The magnetization curve of the spin-1 Heisenberg distorted diamond chain

Each cell n ∈ ℤ has spins aₙ, bₙ and cₙ of length 1 (ħ = 1), and

H = H₀ − h Sᶻ_total, with H₀ = Σₙ [aₙ·bₙ + cₙ·aₙ₊₁ + 0.5 bₙ·cₙ + 0.25 (aₙ·cₙ + bₙ·aₙ₊₁)].

Bound M, the ground state's Sᶻ per cell, for h ≥ 0.

Bounds on energies, M and h are rounded outwards (lower ones down, upper ones up). Widths come from the printed bounds.

Let e(h) be the ground-state energy per cell. At h = 2.1, the translates of

K = 0.25 a₁·b₁ + 0.75 a₂·b₂ + c₁·a₂ + 0.5 b₁·c₁ + 0.25 a₁·c₁ + 0.25 b₁·a₂ − 0.25 aᶻ₁ − 1.85 aᶻ₂ − 0.75 bᶻ₁ − 1.35 bᶻ₂ − 2.1 cᶻ₁

add up to H. The lowest sectors of K begin at −5.0755 for total Sᶻ = 1 (45 states), −5.055 for 2 (30), −4.850 for 3 (15) and −4.464 for 4 (5). So e(2.1) ≥ −5.076.

Below, L ≤ e comes in the same way from clusters of up to seven spins, with optimized weights. These are separate certificates, which are not printed, and L(2.1) = −5.0237 improves on the bound from K. A matrix-product state with ⟨H₀⟩ ≤ ε and magnetization m (both rounded safely) gives e ≤ U = ε − hm, rounded up. Reversing all spins shows that M ≥ 0 for h > 0. A ground state at h is a trial state at h′, so (h′ − h)M ≤ U(h) − L(h′), and the best h′ on each side gives the last column. A cluster certificate proves M = 3 for h > 3.751.

h | ε | m | U | L | proved M
0 | −3.2328 | 0 | −3.2328 | −3.2422 | within ±0.18
0.3 | −3.1275 | 0.4313 | −3.2568 | −3.286 | 0.04 to 0.89
0.6 | −2.9169 | 1 | −3.5169 | −3.5213 | 0.76 to 1.01
0.9 | −2.9169 | 1 | −3.8169 | −3.8206 | 0.985 to 1.006
1.2 | −2.9169 | 1 | −4.1169 | −4.1201 | 0.992 to 1.008
1.5 | −2.9169 | 1 | −4.4169 | −4.4208 | 0.995 to 1.012
1.8 | −2.9169 | 1 | −4.7169 | −4.7224 | 0.996 to 1.023
2.1 | −2.9169 | 1 | −5.0169 | −5.0237 | 0.99 to 1.39
2.4 | −1.7351 | 1.5289 | −5.4044 | −5.433 | 1.26 to 1.82
2.7 | −0.5343 | 2 | −5.9343 | −5.949 | 1.67 to 2.03
3 | −0.5343 | 2 | −6.5343 | −6.541 | 1.95 to 2.06
3.3 | −0.3827 | 2.0459 | −7.1341 | −7.152 | 1.97 to 2.41
3.6 | 1.4479 | 2.5804 | −7.8415 | −7.857 | 2.29 to 2.87
3.9 | 3 | 3 | −8.7 | −8.7 | 3

The trial energy −2.9169 − h exceeds L(0.6) by at most 0.0044 and L(2.1) by at most 0.0068, so 1 − 0.0044/(h − 0.6) ≤ M ≤ 1 + 0.0068/(2.1 − h) in between. For 0.975 ≤ h ≤ 1.725, this keeps M within 0.988 to 1.019, where 1 is 1/3 of saturation. The trial state at h = 0.6 has, averaged over n, ⟨aᶻₙ⟩ = −0.559, ⟨bᶻₙ⟩ = 0.779, ⟨cᶻₙ⟩ = 0.779, ⟨aₙ·bₙ⟩ = −1.494, ⟨cₙ·aₙ₊₁⟩ = −1.494, ⟨bₙ·cₙ⟩ = 0.658, ⟨aₙ·cₙ⟩ = −0.515 and ⟨bₙ·aₙ₊₁⟩ = −0.515.

The trial energy −0.5343 − 2h exceeds L(2.7) by at most 0.0147 and L(3.3) by at most 0.0177, so 2 − 0.0147/(h − 2.7) ≤ M ≤ 2 + 0.0177/(3.3 − h) in between. For 2.775 ≤ h ≤ 2.925, this keeps M within 1.80 to 2.05, where 2 is 2/3 of saturation. The trial state at h = 2.7 has, averaged over n, ⟨aᶻₙ⟩ = 0.338, ⟨bᶻₙ⟩ = 0.831, ⟨cᶻₙ⟩ = 0.831, ⟨aₙ·bₙ⟩ = −0.490, ⟨cₙ·aₙ₊₁⟩ = −0.490, ⟨bₙ·cₙ⟩ = 0.762, ⟨aₙ·cₙ⟩ = 0.129 and ⟨bₙ·aₙ₊₁⟩ = 0.129.

At h = 1.5, the rows 0.6 and 2.1 give (−3.5213 + 4.4169)/0.9 ≤ M ≤ (−4.4169 + 5.0237)/0.6. That interval depends on the cluster (a run of sites in the order a₁, b₁, c₁, a₂, …) as follows. The row a₁…b₂ beats the −5.076 of K on the same cluster, because K has simple weights in place of the optimal ones.

best of up to three clusters of each length, by the sum of both L | L(0.6) | L(2.1) | M(1.5) | width, as a part of saturation | time
a₁…a₂ | −4.115 | −5.16 | 0.33 to 1.24 | 30% | 0.07 s
a₁…b₂ | −3.556 | −5.045 | 0.956 to 1.047 | 3.0% | 0.2 s
c₁…b₃ | −3.5247 | −5.0247 | 0.991 to 1.013 | 0.73% | 0.3 s
first table (up to 7 spins) | −3.5213 | −5.0237 | 0.995 to 1.012 | 0.57% | 1 s

The rounded table can't prove an exactly flat plateau, but it limits how wide one can be. A state of magnetization M has ⟨H₀⟩ ≥ L + hM for every row of the first table. To be a ground state it must lie at or below every trial energy, which is possible only between the fields listed here for chosen values of M.

M | ⟨H₀⟩ ≥ | lowest h | highest h
0 | −3.2422 | 0 | (−3.1275 + 3.2422)/0.4313 ≤ 0.27
1 | −2.9201 | (−2.9201 + 3.1275)/(1 − 0.4313) ≥ 0.36 | (−1.7351 + 2.9201)/(1.5289 − 1) ≤ 2.25
2 | −0.541 | (−0.541 + 1.7351)/(2 − 1.5289) ≥ 2.53 | (1.4479 + 0.541)/(2.5804 − 2) ≤ 3.43